Size consistency of a 2-RDM bound: one C–H σ bond and one lone pair of methanediol with its C–H6 bond stretched to 1.45 Å, far from a copy

A. Methanediol (CH₄O₂, SMILES OCO, with its heavy atoms numbered from the left), with its C–H6 bond stretched from 1.10 to 1.45 Å. We keep 4 electrons in 3 delocalized RHF/def2-SVP orbitals, named by their main parts, and freeze the other 22. Filled in the mean field: 1 = p(O3) − sp(C→H6) − s(H6), 2 = p(O3) + sp(C→H6) + s(H6). Empty: 3 = sp(C→H6) − s(H6).

B is a copy of A, with orbitals 4, 5 and 6.

H = Σ h_pq E_pq + ½ Σ (pq|rs)(E_pq E_rs − δ_qr E_ps), where E_pq = a_p†a_q + b_p†b_q, and a and b annihilate up and down electrons. Our bounds are for this finite model, defined by these rounded integrals, with h_pq = h_qp, (pq|rs) = (qp|rs) = (rs|pq) and all others zero. All energies are in millihartree.
h11 = −1795, h22 = −1702, h33 = −1191, h44 = −1795, h55 = −1702, h66 = −1191, h12 = −75, h13 = 71, h23 = −86, h45 = −75, h46 = 71, h56 = −86
(11|11) = 468, (11|22) = 463, (11|33) = 448, (22|22) = 489, (22|33) = 402, (33|33) = 570, (44|44) = 468, (44|55) = 463, (44|66) = 448, (55|55) = 489, (55|66) = 402, (66|66) = 570
(12|12) = 197, (13|13) = 94, (23|23) = 76, (45|45) = 197, (46|46) = 94, (56|56) = 76
(11|12) = 7, (11|13) = −25, (11|23) = 31, (22|12) = 68, (22|13) = 1, (22|23) = 30, (33|12) = −133, (33|13) = −28, (33|23) = −9, (44|45) = 7, (44|46) = −25, (44|56) = 31, (55|45) = 68, (55|46) = 1, (55|56) = 30, (66|45) = −133, (66|46) = −28, (66|56) = −9
(12|13) = 6, (12|23) = 48, (13|23) = −73, (45|46) = 6, (45|56) = 48, (46|56) = −73

A and B are so far apart that they don't interact, but we treat them as one system, with one electron removed, so N = 7. Does the error of a lower bound add over the two, and how cheaply can we bound the energy E of the lowest doublet to within 0.5, using no density matrix that covers a whole molecule? The variational 2-RDM (two-electron reduced density matrix) lower bound, or bootstrap, is a semidefinite program. Its unknowns are the one- and two-body moments (expectation values), and it minimizes ⟨H⟩ under conditions that the true state meets. The moments that it finds, the minimizer, need not be those of any state. They can be taken real, and averaged over spin rotations, the changes of orbitals' signs that leave H unchanged and a common phase of A's orbitals. For an open shell, averaging over rotations makes the program smaller but the bound weaker. We start with the sum rules ⟨N⟩ = 7, ⟨E_pq N⟩ = 7⟨E_pq⟩ and ⟨S²⟩ = ¾, and with ⟨O†O⟩ ≥ 0 for every O that removes two electrons (the P condition), adds two (Q) or moves one (G). At each step we try further conditions, going on to larger ones, up to a limit, if none gains much. We shortlist them by their results, and from that list keep the cheapest that meets the target, or else the cheapest that gains at least half as much as the best.

For orbital 1, say, α1 = a1†a1, β1 = b1†b1, α1′ = 1 − α1, n1 = E11, m1 = 2 − n1, q1 = n1 − 1, S1 is its spin, and z1, s1 and d1 project on zero, single and double occupation. A configuration lists the number of electrons in each orbital. The upper bound comes from a trial state, here an equal mixture of the two degenerate lowest doublet eigenvectors, at −8719.97. Its main configurations, with their weights rounded down, are 220210 46.9%, 210220 46.9%, 220120 0.79%, 120220 0.79%, 112210 0.51%, 210112 0.51%. Numbers are computed in floating point unless they are called proved. Proved bounds are rounded outwards. Unproved energies and gains can be off by 1 in their last digit, as we round them so that they add up. Working uses the printed numbers, an expectation value given without working uses the unrounded moments, and a 0 may be a small number rounded.

The best way to share the electrons is A with 3 electrons and spin ½, at −4116.67, and B with 4 electrons and spin 0, at −4603.30, or the reverse. On each alone, P, Q and G leave gaps of 1.38 and 0.00, which add up to 1.38. H has no terms that link A and B, so equally good minimizers can differ in the moments that do, and a difference or violation there may cost no energy.

Step 1. P, Q and G give −8756.03, which leaves a gap of 36.06. We show a few of the moments, rounded, in units of 10⁻³. We mostly pick ones that differ a lot from the trial state's, or that a test below depends on.
moment | meaning | trial state | minimizer
n3 | electrons in orbital 3 | 42 | 76
n6 | electrons in orbital 6 | 42 | 76
m1n3 | holes in orbital 1 times electrons in orbital 3 | 51 | 102
n3q5 | electrons in orbital 3 times excess electrons in orbital 5 | 19 | 75
q2n3 | excess electrons in orbital 2 times electrons in orbital 3 | −5 | −53
E31² | a pair from orbital 1 to orbital 3 | −171 | −238
E64² | a pair from orbital 4 to orbital 6 | −171 | −238
Against the trial state, the minimizer changes the terms of H that move no electrons by −8.0. Among the others, it saves most on moving a pair from orbital 1 to orbital 3 (−6.3), then a pair from orbital 4 to orbital 6 (−6.3), then a pair from orbital 2 to orbital 3 (−4.8).

From the trial state to the minimizer, A's mean number of electrons goes 3.5000 → 3.5000, its variance 0.2500 → 0.0961 and its squared spin 0.3750 → 0.3750. A's energy changes by −18.03, and B's by −18.03.

At each step we separately build a bound on each molecule's own energy, and may reserve a numbered test for one of them, even if other kinds of test promise more. To find the other numbered tests, we scan thousands of simple inequalities at the minimizer, and pick a few that it breaks, favouring short ones with a large estimated gain. For contrast, we sometimes add one that it meets.

Erdahl's T2 condition is ⟨O†O + OO†⟩ ≥ 0 for any sum O of products of a creator followed by two annihilators. The three-body terms cancel.
(1) This tests the spins and occupations of orbitals 1, 3 and 5 with the T2 operators u = b5†a1b3 and v = b5†b1a3, writing (u,v) for ⟨u†v + vu†⟩.
(u,u) = ⟨α1β3β5′ + α1′β3′β5⟩ = ⟨β3 − α1′β3 + α1′β5 − β3β5⟩ = 38 − 25 + 13 − 38 = −12, which is already impossible
(v,v) = ⟨β1α3β5′ + β1′α3′β5⟩ = ⟨α3 − β1′α3 + β1′β5 − α3β5⟩ = 38 − 25 + 13 − 38 = −12, which is already impossible
(u,v) = ⟨−a1†b3†b1a3⟩ = 0
For O = u + v, (O,O) = −12 + (−12) + 2(0) = −24, which is impossible. The trial state gives 15.6.

(2) X = q2 + n3 − m1, the electrons in molecule A less 3, takes integer values, so X² ≥ X.
⟨X⟩ = ⟨q2 + n3 − m1⟩ = 491 + 76 − 67 = 500
⟨X²⟩ = ⟨1 + m1 + n3 + 2 z1 − s2 + 2 d3 − 2 m1q2 − 2 m1n3 + 2 q2n3⟩ = 1000 + 67 + 76 + 2(18) − 497 + 2(37) − 2(50) − 2(102) + 2(−53) = 346
⟨½X(X − 1)⟩ = ½(346) − ½(500) = −77, which is impossible. The trial state gives 0.

(3) Let F be the part of H on molecule A.
Diagonalizing it for each number of electrons and spin that can occur there, and rounding down to eighths, shows that F is at least: (0, 0) 0, (1, ½) −1837.5, (2, 0) −3263.75, (2, 1) −3239.375, (3, ½) −4116.75, (3, 3/2) −3742, (4, 0) −4603.375, (4, 1) −4261.375, (5, ½) −4241.125, (6, 0) −3331.
With X = n1 + n2 + n3 − 3, it follows that F ≥ L = −4116.75 − 487 X. This is a subsystem constraint.
As plain numbers, the minimizer has ⟨F⟩ = −4378.02 and ⟨X⟩ = 0.5, so ⟨F − L⟩ = −4378.02 + 4116.75 + 487(0.5) = −17.77, which is impossible. The trial state gives 0.27.

T1 is like T2, but for products of three annihilators. Braces limit O to some orbitals. Three sets in braces give the orbitals for each of O's three factors. Doublet or quartet limits O to that spin. We can ask that a few orbitals have a positive reduced density matrix, with only the electron numbers and spins that the other orbitals can complete. Its higher moments are new unknowns, shared with any other condition on those orbitals. A triangle inequality says that the probabilities of an occupation pattern on three spin orbitals and of its opposite have a nonnegative sum.
A condition's cost is its number of Lagrange multipliers: one for an equation or inequality, and r(r + 1)/2 for each spin block with r rows, which makes 2034 for P, Q and G. Its least eigenvalue is that of its matrix at the current minimizer, in the moments' units, with a row for each distinct product of operators. Its gain is the rise in the bound when we add it and solve again. A density matrix has a row for each allowed state. Higher moments are chosen to make the least eigenvalue as large as possible, even where kept conditions share them.
We usually include T1 or T2 on one whole molecule, drawn at random. To search for good orbitals for another condition, we estimate the gains of many choices, solve with up to three of the most promising, and list the best. Other candidates may just take the orbitals of a numbered test. In all we solve with 21 conditions, and list 12.
condition | cost | least eigenvalue | gain
(2) alone | 1 | – | 28.03
(3) alone | 1 | – | 16.73
T2 on {5}†{1}{3} | 4 | −12 | 0.69
(2) for every choice of orbitals | 20 | – | 28.03
T1 on {4,5,6} | 37 | −25 | 27.05
T2 on {2,3} | 39 | −1.4 | 0.04
density matrix of {1,5,6} | 104 | −1.4 | 5.01
quartet T2 on {2,4,5,6} | 300 | −13 | 0.64
quartet T2 on {2,4,5,6}†{1,4,6}{3,4,6} | 300 | −13 | 0.84
T1 on {2,5}{3,4}{1,2,6} | 308 | −22 | 24.87
T2 on {1,3,5} | 423 | −13 | 0.72
all triangle inequalities | 440 | −21 | 23.55
We keep (2) alone, and the gap falls to 8.03.

Step 2. The unit is now 10⁻⁴.
moment | meaning | trial state | minimizer
d6 | orbital 6 doubly occupied | 186 | 229
m1n6 | holes in orbital 1 times electrons in orbital 6 | 15 | 438
n3n6 | electrons in orbital 3 times electrons in orbital 6 | 17 | 635
S3·S5 | spin correlation of orbital 3 and orbital 5 | 0 | 80
E31 | an electron from orbital 1 to orbital 3 | −319 | −458

A's mean number of electrons goes 3.5000 → 3.5000, its variance 0.2500 → 0.2500 and its squared spin 0.3750 → 0.3449. A's energy changes by −4.016, and B's by −4.016.

(4) An orbital that is empty or doubly occupied acts as a spin ½ (Anderson's pseudospin), which adding a pair flips. W = ¼[(n3 − 1)(n6 − 1) + (E36² + E63²)] is a product of the pseudospins of orbitals 3 and 6. It is ¼ or −¾ if neither is singly occupied, and otherwise 0. So W ≤ ¼(1 − s3).
⟨¼(1 − s3) − W⟩ = ⟨¼ n6 + ½ d3 − ¼ n3n6 − ½ E63²⟩ = ¼(481) + ½(229) − ¼(635) − ½(0) = 76, so it holds. The trial state gives 193.

(5) The spin of orbital 5 can couple to orbital 6 only while that holds one electron, and S5·S6 is −¾ in a singlet and ¼ in a triplet. So S5·S6 ≥ −¾ s6.
⟨¾ s6 + S5·S6⟩ = ¾(24) + (−73) = −55, which is impossible. The trial state gives 2.9.

(6) W = S2·S3 − S3·S5 vanishes unless orbital 3 has an unpaired electron. If only orbital 2 has one too, W ≥ −¾, and if only 5 has, W ≥ −¼. If both have, W is 0 in the quartet and ±½√3 in the doublets. So, rounding down, W ≥ −⅞ s3.
⟨⅞ s3 + S2·S3 − S3·S5⟩ = ⅞(24) + (−73) − 80 = −132, which is impossible. The trial state gives 8.8.

We solve with 19 conditions, and list 10.
condition | cost | least eigenvalue | gain
(5) alone | 1 | – | 0.15
T1 on {1,2,3} | 37 | −65 | 2.18
T1 on {6}{4,5}{2,4,5,6} | 61 | −101 | 2.03
density matrix of {2,3,5} | 104 | −9.2 | 0.20
(6) for every choice of orbitals | 120 | – | 0.43
T2 on {1,3}†{1,2}{2,3} | 126 | −71 | 1.13
quartet T2 on {1,2,3}†{1,3,6}{2,3,6} | 171 | −82 | 1.17
quartet T2 on {1,2,3,6} | 300 | −82 | 1.18
T2 on {1,2,3} | 423 | −94 | 1.81
all triangle inequalities | 440 | −50 | 0.86
The last addition has cut the gain of all triangle inequalities from 23.55 to 0.86. We keep T1 on {1,2,3}, and the gap falls to 5.85.

Step 3.
moment | meaning | trial state | minimizer
q5 | excess electrons in orbital 5 | 4939 | 2763
s2 | orbital 2 singly occupied | 4941 | 2766
z4 | orbital 4 empty | 76 | 212
m4n6 | holes in orbital 4 times electrons in orbital 6 | 508 | 763
E64 | an electron from orbital 4 to orbital 6 | −319 | −628

A's mean number of electrons goes 3.5000 → 3.7254, its variance 0.2500 → 0.1992 and its squared spin 0.3750 → 0.2059. A's energy changes by −110.52, and B's by +104.67.

(7) This tests the amplitude for moving an electron from orbital 4 to orbital 6 with the T2 operators u = b4†a4a5, v = b4†a4a6, w = b4†a5a6 and x = b6†a4a5.
(u,u) = ⟨α4β4′α5 + α4′β4α5′⟩ = ⟨α4′ − α4′β4′ − α4′α5 + β4′α5⟩ = 18
(v,v) = ⟨α4β4′α6 + α4′β4α6′⟩ = ⟨α4′ − α4′β4′ − α4′α6 + β4′α6⟩ = 20
(w,w) = ⟨β4′α5α6 + β4α5′α6′⟩ = ⟨1 − β4′ − α5 − α6 + β4′α5 + β4′α6 + α5α6⟩ = 3532
(x,x) = ⟨α4α5β6′ + α4′α5′β6⟩ = ⟨α5 − α4′α5 + α4′β6 − α5β6⟩ = 6262
(u,v) = ⟨−a6†a5α4′ + a6†a5β4′⟩ = −13
(u,w) = ⟨a6†a4 − a6†a4β4′ − a6†a4α5⟩ = −433
(u,x) = ⟨b6†b4α4′ − b6†b4α5⟩ = 352
(v,w) = ⟨−a5†a4 + a5†a4β4′ + a5†a4α6⟩ = 314
(v,x) = ⟨−a6†b6†b4a5⟩ = −552
(w,x) = ⟨a6†b6†b4a4⟩ = −926
For O = 11u − 11v + 2w − x, (O,O) = 121(18) + 121(20) + 4(3532) + 6262 − 242(−13) + 44(−433) − 22(352) − 44(314) + 22(−552) − 4(−926) = −20918, which is impossible. The trial state gives 2352.

(8) X = α5 + α6 − α4′ takes integer values, so X(X − 1) ≥ 0.
⟨½X(X − 1)⟩ = ⟨α4′ − α4′α5 − α4′α6 + α5α6⟩ = 248 − 177 − 199 + 60 = −68, which is impossible. The trial state gives 0.

T2′ extends T2 by letting each of its two squares add its own single annihilators, on any of the same orbitals, to O.
We solve with 13 conditions, and list 10.
condition | cost | least eigenvalue | gain
(8) alone | 1 | – | 0.49
(7) with any coefficients | 10 | −87 | 0.42
T1 on {4,5}{4,5}{5,6} | 22 | −71 | 2.44
quartet T2 on {4,5,6} | 45 | −104 | 1.50
T1 on {6}{4,5}{2,4,5,6} | 61 | −70 | 2.89
(7) for every choice of orbitals | 120 | – | 0.41
T2 on {4,5,6}†{4,6}{4,5,6} | 345 | −104 | 2.43
T2′ on {4,5,6}†{4,5}{4,6} | 423 | −104 | 2.55
T2 on {4,5,6} | 423 | −114 | 2.58
all triangle inequalities | 440 | −68 | 0.58
The last addition has raised the gain of T1 on {6}{4,5}{2,4,5,6} from 2.03 to 2.89. We keep T1 on {4,5}{4,5}{5,6}, and the gap falls to 3.41.

Step 4.
moment | meaning | trial state | minimizer
q2 | excess electrons in orbital 2 | 4939 | 5449
q5 | excess electrons in orbital 5 | 4939 | 4421
s5 | orbital 5 singly occupied | 4941 | 5429
E64 | an electron from orbital 4 to orbital 6 | −319 | −442
E54E65 | electrons from orbital 4 to orbital 5 and from orbital 5 to orbital 6 | −347 | −603
Against the trial state, the minimizer changes the terms of H that move no electrons by +3.4. Among the others, it saves most on moving an electron from orbital 4 to orbital 6 (−3.5), then a pair from orbital 4 to orbital 6 (−1.2).

A's mean number of electrons goes 3.5000 → 3.5527, its variance 0.2500 → 0.2472 and its squared spin 0.3750 → 0.3355. A's energy changes by −26.79, and B's by +23.38.

(9) This tests the amplitude for moving an electron from orbital 4 to orbital 6 with the T2 operators u = b6†b5a6, v = α6a5, w = a4†a5a6 and x = b4†b5a6.
(u,u) = ⟨β5α6β6′ + β5′α6′β6⟩ = ⟨β6 + β5α6 − β5β6 − α6β6⟩ = 38
(v,v) = ⟨α5α6 + α5′α6⟩ = ⟨α6⟩ = 227
(w,w) = ⟨α4′α5α6 + α4α5′α6′⟩ = ⟨1 − α4′ − α5 − α6 + α4′α5 + α4′α6 + α5α6⟩ = 2722
(x,x) = ⟨β4′β5α6 + β4β5′α6′⟩ = ⟨1 − β4′ − β5 − α6 + β4′β5 + β4′α6 + β5α6⟩ = 2731
(u,v) = ⟨−a5†b6†b5a6⟩ = −11
(u,w) = ⟨a5†b6†b5a4⟩ = −265
(u,x) = ⟨b6†b4 − b6†b4β5 − b6†b4α6⟩ = −279
(v,w) = ⟨−a6†a4 + a6†a4α5⟩ = 258
(v,x) = ⟨−a6†b5†b4a5⟩ = 265
(w,x) = ⟨a4†b5†b4a5⟩ = 21
For O = 10u − 2v + w + x, (O,O) = 100(38) + 4(227) + 2722 + 2731 − 40(−11) + 20(−265) + 20(−279) − 4(258) − 4(265) + 2(21) = −2329, which is impossible. The trial state gives 2825. Mixing in 2329/5154 ≈ 45% of the trial state would repair it, so alone it can close at most that much of the gap.

(10) Let F be the part of H on molecule B.
Diagonalizing it for each number of electrons and spin that can occur there shows that F is at least: (0, 0) 0, (1, ½) −1837.5, (2, 0) −3263.75, (2, 1) −3239.375, (3, ½) −4116.75, (3, 3/2) −3742, (4, 0) −4603.375, (4, 1) −4261.375, (5, ½) −4241.125, (6, 0) −3331.
With X = n4 + n5 + n6 − 3 and T = S4 + S5 + S6, it follows that F ≥ L = −4210.75 − 557 X + 164 X² + 125 T².
As plain numbers, the minimizer has ⟨F⟩ = −4336.6, ⟨X⟩ = 0.4473, ⟨X²⟩ = 0.4473 and ⟨T²⟩ = 0.4145, so ⟨F − L⟩ = −4336.6 + 4210.75 + 557(0.4473) − 164(0.4473) − 125(0.4145) ≈ −1.87, which is impossible. The trial state gives 0.39. So alone it can close at most 1.87/2.26 ≈ 83% of the gap.

We solve with 16 conditions, and list 10.
condition | cost | least eigenvalue | gain
(9) alone | 1 | – | 0.39
(10) alone | 1 | – | 1.69
T2 on {4,6}†{5}{6} | 13 | −35 | 0.50
T2 on {1,2} | 39 | 35 | 0.00
T2 on {4,6}†{5}{4,6} | 46 | −45 | 0.71
density matrix of {1,2,5} | 104 | 0.26 | 0.00
quartet T2 on {4,5,6}†{1,5,6}{4,5,6} | 171 | −25 | 0.54
quartet T2 on {2,4,5,6} | 300 | −25 | 0.54
T2 on {1,2,3} | 423 | −16 | 0.46
all triangle inequalities | 440 | 0 | 0.00
We keep (10) alone, and the gap falls to 1.72.

Step 5.
moment | meaning | trial state | minimizer
s2 | orbital 2 singly occupied | 4941 | 6402
s5 | orbital 5 singly occupied | 4941 | 3429
E31 | an electron from orbital 1 to orbital 3 | −319 | −460
E21E32 | electrons from orbital 1 to orbital 2 and from orbital 2 to orbital 3 | −347 | −558
E31E23 | electrons from orbital 1 to orbital 3 and from orbital 3 to orbital 2 | −157 | −137

A's mean number of electrons goes 3.5000 → 3.3523, its variance 0.2500 → 0.2282 and its squared spin 0.3750 → 0.4858. A's energy changes by +70.58, and B's by −72.30.

(11) This tests the amplitude for moving an electron from orbital 1 to orbital 3 with the T2 operators u = b3†a1a3, v = b3†a2a3, w = b2†a1a3 and x = b2†a2a3.
(u,u) = ⟨α1α3β3′ + α1′α3′β3⟩ = ⟨α3 − α1′α3 + α1′β3 − α3β3⟩ = 21
(v,v) = ⟨α2α3β3′ + α2′α3′β3⟩ = ⟨β3 + α2α3 − α2β3 − α3β3⟩ = 2
(w,w) = ⟨α1β2′α3 + α1′β2α3′⟩ = ⟨α3 + α1′β2 − α1′α3 − β2α3⟩ = 85
(x,x) = ⟨α2β2′α3 + α2′β2α3′⟩ = ⟨β2 − α2β2 + α2α3 − β2α3⟩ = 3176
(u,v) = ⟨a2†a1α3 − a2†a1β3⟩ = 2
(u,w) = ⟨b3†b2α1′ − b3†b2α3⟩ = 47
(u,x) = ⟨−a2†b3†b2a1⟩ = 257
(v,w) = ⟨−a1†b3†b2a2⟩ = 8
(v,x) = ⟨b3†b2 − b3†b2α2 − b3†b2α3⟩ = 86
(w,x) = ⟨−a2†a1β2 + a2†a1α3⟩ = 414
For O = 14u + 9v − 4w − x, (O,O) = 196(21) + 81(2) + 16(85) + 3176 + 252(2) − 112(47) − 28(257) − 72(8) − 18(86) + 8(414) = −1954, which is impossible. The trial state gives 1898.

(12) Let F be the part of H on molecule A.
Diagonalizing it for each number of electrons and spin that can occur there shows that F is at least: (0, 0) 0, (1, ½) −1837.5, (2, 0) −3263.75, (2, 1) −3239.375, (3, ½) −4116.75, (3, 3/2) −3742, (4, 0) −4603.375, (4, 1) −4261.375, (5, ½) −4241.125, (6, 0) −3331.
With X = n1 + n2 + n3 − 3 and T = S1 + S2 + S3, it follows that F ≥ L = −4210.75 − 557 X + 164 X² + 125 T².
As plain numbers, the minimizer has ⟨F⟩ = −4289.4, ⟨X⟩ = 0.3523, ⟨X²⟩ = 0.3523 and ⟨T²⟩ = 0.4858, so ⟨F − L⟩ = −4289.4 + 4210.75 + 557(0.3523) − 164(0.3523) − 125(0.4858) ≈ −0.92, which is impossible. The trial state gives 0.39. So alone it can close at most 0.92/1.31 ≈ 70% of the gap.

We solve with 16 conditions, and list 10.
condition | cost | least eigenvalue | gain
(12) alone | 1 | – | 0.94
(11) with any coefficients | 10 | −6.4 | 0.08
T1 on {4,5,6} | 37 | −26 | 0.00
T2 on {2,3} | 39 | −0.30 | 0.00
T2 on {4,6}†{5}{4,6} | 46 | −25 | 0.00
density matrix of {2,3,4} | 104 | −0.26 | 0.01
quartet T2 on {1,2,3,5} | 300 | −10 | 0.23
T1 on {4,6}{4,5,6}{1,2,4,5} | 328 | −26 | 0.00
T2 on {1,2,3} | 423 | −21 | 0.59
T2′ on {1,2,3}†{1,3}{2,3} | 423 | −18 | 0.61
The last addition has raised the gain of T2 on {1,2,3} from 0.46 to 0.59. We keep (12) alone, and the gap falls to 0.78.

In one more step we solve with 32 conditions, but the one that we would keep narrows the gap by only 5%. We stop without it.

In place of our additions, the density matrices of {1,2,3} and {4,5,6} would treat each molecule exactly, cost 208 and leave 0.00. Since H conserves A's number of electrons, we could also fix it with further sum rules, and take the least of the bounds for all possible numbers. For those nearest the trial state's, P, Q and G alone then give −7504.75 for 2, −8721.36 for 3, −8721.36 for 4 and −7504.75 for 5.

Our five additions cost 62, and fall short of the target. Leaving out each addition in turn would lose 1.40, 4.80, 4.80, 1.99 and 0.94. For comparison, P, Q and G would leave 2.48 with all of T1 at a cost of 2695, or 28.54 with all of T2′ at a cost of 30201.

For the member of the multiplet with Sz = S, which S₊ annihilates, instead of the average over rotations, P, Q and G alone would cost 5772 and leave an energy gap of 21.97.

For the conditions that we kept, the Lagrange multipliers write H as a constant plus terms with nonnegative expectation values (a sum-of-squares certificate, too long to print). Rounding them and the trial state, checking in exact arithmetic and rounding the result outwards proves −8720.76 ≤ E ≤ −8719.96.
Evaluating the certificate in the trial state shows where the remaining gap is, rounded so as to add up: 0.39 in (10) and 0.39 in (12). The other conditions have under 0.01 each.